Weighted cluster bounds for the Kondo–Heisenberg model on the three-leg ladder at n = 1/3

Spin-½ electrons move on an infinite one-dimensional lattice with sites A, B and C in each cell. Each site i also has a localized spin ½, labelled i′. Each cell's bonds, with the far end's cell offset in brackets, are of three types:
  α (legs): A–A(1), C–C(1)
  β (legs): B–B(1)
  γ (rungs): A–B, B–C
Coordination numbers are 3 for A and C, and 4 for B.

  H = Σ_bonds [−t T_ij + J′ S_i′·S_j′] + Σ_sites J_K S_i·S_i′,

with T_ij = Σ_σ (c†_iσ c_jσ + h.c.), n_i = n_i↑ + n_i↓ and S_i the spin at i. Here t = 1, J′ = 1 and J_K = 6. There are n = 1/3 electrons per site, or 1 per cell, and e is the ground-state energy per site. How well do clusters of 2 to 5 sites bound e from below?

Bounds are rounded outwards (lower ones down, upper ones up), and levels are rounded down unless marked “about”. Unless stated otherwise, gaps and percentages come from the printed numbers.

Single bonds. Sharing each site's terms equally among its bonds writes H − μ Σ n_i, with μ = −4.6, as a sum of two-site operators h.
  α, 2 per cell (1 = A, 2 = A): h = −T_12 + S_1′·S_2′ + 2(S_1·S_1′ + S_2·S_2′) + (23/15)(n_1 + n_2). With N = 0 to 4 electrons the lowest levels are −0.75, 47/60 − 0.5√7 ≥ −0.5396, −0.6088, 3.85 − 0.5√7 ≥ 2.5271 and 323/60.
  β, 1 per cell (1 = B, 2 = B): h = −T_12 + S_1′·S_2′ + 1.5(S_1·S_1′ + S_2·S_2′) + 1.15(n_1 + n_2). The levels are −0.75, 0.525 − 0.75√3 ≥ −0.7741, −0.9229, 2.825 − 0.75√3 ≥ 1.5259 and 3.85.
  γ, 2 per cell (1 = A, 2 = B): h = −T_12 + S_1′·S_2′ + 2 S_1·S_1′ + 1.5 S_2·S_2′ + (23/15) n_1 + 1.15 n_2. The levels are −0.75, −0.6691, −0.7621, 1.8031 and 277/60.
A cell has ⟨Σ n_i⟩ = 1, so e ≥ [2 × (−0.75) − 0.9229 + 2 × (−0.7621) − 4.6]/3 ≥ −2.8491.

Upper bounds come from trial states. Uncorrelated sites, filled at random so as to minimize just the on-site terms, have energy −1.5. A Fermi sea among frozen local spins (hardly any net spin) gives e ≤ −1.4610. Matrix-product states of bond dimension 16, 40 and 100 give e ≤ −2.0761, −2.1206 and −2.1463. A gap is the distance from a lower bound to −2.1463, relative to the energy −1.5 + 2.1463 = 0.6463 gained over the uncorrelated sites.

Anderson's clusters. Averaging a ground state over the lattice's symmetries keeps its energy and gives equivalent terms equal means. The equivalent sites are A ~ C. So if a cluster operator h has the same total coefficient, for each type of term, as one cell of H − μ Σ n_i, then 3e − μ = ⟨h⟩, which is at least the lowest level λ of h over all sectors of particle number and Sᶻ. Each bound has its own best μ, and a cluster's means refer to a mixture of the lowest states of h with the right density. Several clusters (I, II, …) may share h, and then their λ add. In equal sharing, each of them counts once for every symmetric copy that it has per cell. The table gives the lower bound on e when each total is shared equally, and when the shares are optimized. Sites are named by position, so B1 is site B of cell 1.
row | sites | shape | bonds | largest sector | equal weights | optimized | gap | seconds
(a) | A0 B0 A1; A0 B0 B1 | path; path | 1α 1γ; 1β 1γ | 56 | −2.7122 | −2.5241 | 58% | 0.2
(b) | A0 B0 A1 B1 | 4-ring | 1α 1β 2γ | 346 | −2.4525 | −2.4525 | 47% | 0.1
(c) | A0 B0 C0 A1 B1 | 4-ring, one dangling site | 1α 1β 3γ | 2252 | −2.5081 | −2.4216 | 43% | 3
(d) | A0 B0 A1 B1 A2 | 4-ring, one dangling site | 2α 1β 2γ | 2252 | −2.4166 | −2.3554 | 32% | 2
With equal weights (c) loses to some smaller cluster.

Number the sites as listed, from 1. Row (a) has bonds α 13, γ 12 in I and β 23, γ 12 in II. In its certificate, at μ = −4.61, h is the sum over rows of the coefficient times the average of the operators.
operators | equal share | mean at equal shares (uncertified) | optimized coefficient, rounded
T_ij on γ bonds, total −2:
  I: T_12 | 1/2 | 0.55 | −1.16
  II: T_12 | 1/2 | 0.61 | −0.84
S_i·S_i′ on A and C, total 12:
  I: S_1·S_1′ | 1/3 | 0.04 | 6.93
  I: S_3·S_3′ | 1/3 | −0.25 | 3.67
  II: S_1·S_1′ | 1/3 | −0.33 | 1.4
S_i·S_i′ on B, total 6:
  I: S_2·S_2′ | 1/3 | −0.32 | 0.72
  II: S_2·S_2′ | 1/3 | 0.05 | 3.75
  II: S_3·S_3′ | 1/3 | −0.22 | 1.53
S_i′·S_j′ on γ bonds, total 2:
  I: S_1′·S_2′ | 1/2 | −0.36 | 1.14
  II: S_1′·S_2′ | 1/2 | −0.35 | 0.86
n_i on A and C, total 9.22:
  I: n_1 | 1/3 | 0.17 | 5.29
  I: n_3 | 1/3 | 0.38 | 2.86
  II: n_1 | 1/3 | 0.45 | 1.07
n_i on B, total 4.61:
  I: n_2 | 1/3 | 0.45 | 0.79
  II: n_2 | 1/3 | 0.22 | 2.68
  II: n_3 | 1/3 | 0.33 | 1.14
The terms that leave no choice add −2 T_13 + 2 S_1′·S_3′ on I; −T_23 + S_2′·S_3′ on II.
With 0, 1, 2, … electrons the lowest levels are about −1.65, −1.792, −1.778, −1.36, 0.55, 6.58, 16.23 on I; −0.93, −1.175, −1.175, −1.01, 1.10, 3.80, 8.85 on II. The proved minima give e ≥ [−1.7924 − 1.1750 − 4.61]/3 = −2.5258. A separate certificate, not shown, has less rounded coefficients, and its own minima over all particle numbers give −2.5241. Equal weights let ⟨S_2·S_2′⟩ in II exceed ⟨S_2·S_2′⟩ in I by 0.37, and the optimum brings both to about −0.23.

Reweighting (a) gains 0.1881, or 33% of its gap at equal weights. By the unrounded bounds of separate runs, reweighting only S_i·S_i′ with S_i′·S_j′ gives 69% of that gain, only n_i gives 21% and only T_ij gives under 1%. Reweighting all but S_i·S_i′ with S_i′·S_j′ gives 25%, all but n_i gives 71% and all but T_ij gives over 99%.

The gap 0.3778 of (a) splits among the terms of H by the difference of their uncertified means:
term | coefficient per site | mean in the bound | in the best trial state | part of the gap
T_ij on α bonds | −2/3 | 0.4583 | 0.2234 | 0.157
T_ij on β bonds | −1/3 | 0.4885 | 0.2581 | 0.077
T_ij on γ bonds | −2/3 | 0.4593 | 0.3454 | 0.076
S_i·S_i′ on A and C | 4 | −0.2244 | −0.2064 | 0.072
S_i·S_i′ on B | 2 | −0.2322 | −0.2856 | −0.107
S_i′·S_j′ on α bonds | 2/3 | −0.2268 | −0.2188 | 0.005
S_i′·S_j′ on β bonds | 1/3 | −0.2356 | −0.1219 | 0.038
S_i′·S_j′ on γ bonds | 2/3 | −0.2365 | −0.1469 | 0.060

Result: −2.3554 ≤ e ≤ −2.1463, a gap of 32%. The lower bound comes from row (d), by a separate certificate that is not shown.